Ground state of 23 particles with the Riesz repulsion 1/r⁶ in a 3D harmonic trap

23 identical classical particles move in 3 dimensions, each with the energy U = ρ²/2 at distance ρ from the centre. Each of the 253 pairs adds v = 1/r⁶, with r the straight-line distance. Enclose the lowest energy E₀ over all configurations.

Bounds are rounded outwards (lower ones down, upper ones up). Gaps come from the printed bounds, and shares of the gap are rounded so that they add up.

The tangent in r² at r = 1.86 gives v ≥ 0.096601 − 0.020942r² (rounded outwards). As Σ_pairs r² ≤ 23 Σρ², each particle is left with U − 0.481666ρ² ≥ 0, and E₀ ≥ 24.4.

The best of 600 numerical descents (point group D3h), with its particles grouped by ρ, and with distances and energies from the unrounded positions:
particles | ρ | nearest r | ΣU | Σv within
3 | 0.719 | 1.245 | 0.775 | 0.807
20 | 1.41 to 1.93 | 1.31 to 1.42 | 31.165 | 6.043
Pairs between rows add 3.797. The total, verified and rounded up, gives E₀ ≤ 42.59.

Let K(x, x′) = Σ_m K_m(ρ, ρ′) P_m(cos γ), with Legendre polynomials of the angle γ at the centre. If each K_m is a positive semidefinite form in a few functions of ρ, then Σ_ij K, with i = j included, is a sum of squares. Subtracting it and sharing the one-body terms among the pairs gives E₀ ≥ 253 min [v − 2K(x, x′) + W(x) + W(x′)] with W = [U − K(x, x)]/22. With functions adapted to the trial configuration above, a semidefinite program picks K at sampled positions, and the minimum is then bounded rigorously on small cells, and far out by the growth of U. Its dual, the relaxed optimum, is a pair distribution that no configuration need have. The table gives its (uncertified) particle count and mean ρ in zones cut midway between the rows above. Gaps are relative to 23a|v′(a)| = 20.9, with a = 1.37 the median nearest distance.
functions for m = 0, 1, … | relaxed optimum | lower bound | gap | seconds
3 1 1 1 | 12.16 at 1, 10.84 at 1.54 | 27.8 | 71% | 5.1
4 2 2 1 1 1 | 3.54 at 0.57, 19.46 at 1.6 | 36.14 | 31% | 7.4
5 3 2 2 2 1 1 | 2.55 at 0.67, 20.45 at 1.65 | 40.18 | 12% | 7.0
6 4 3 3 3 2 2 1 1 | 4.15 at 0.83, 18.85 at 1.77 | 41.80 | 3.8% | 6.6
6 5 4 4 3 3 2 2 2 1 1 1 1 | 2.98 at 0.72, 20.02 at 1.75 | 42.12 | 2.2% | 9.3

Of the best kernel's gap of 0.47 (with shares from unrounded values), 17% is the trial's Σ_ij K, led by m = 6 (7%) and m = 3 (3%). Passing from sampled positions to whole cells loses 16%, and the rest is pairs above the minimum.

The number n of particles with ρ < 1.0625 is 3 in the trial and 2.98 in the best kernel's relaxed optimum. Once n is fixed, pairs with two, one or no particles there can have separate minima. For n = 3 a new kernel gives 3 × 0.161 + 60 × 0.16663 + 190 × 0.16671 ≥ 42.15. One more kernel is made for n = 0 to 2 together and one for n = 4 to 23 together (23 s in all), and each n takes the best bound from any kernel, the earlier ones included:
n | E, at least
0 | 42.28
1 | 42.25
2 | 42.19
3 | 42.15
4 | 42.18
5 | 42.25
6 | 42.33
7 | 42.42
8 | 42.52
9 to 23 | 42.63
Bounds above 42.59 rule out all but n = 0 to 8 for a ground state. In all, 42.15 ≤ E₀ ≤ 42.59, a gap of 2.1% against the tangent's 87%.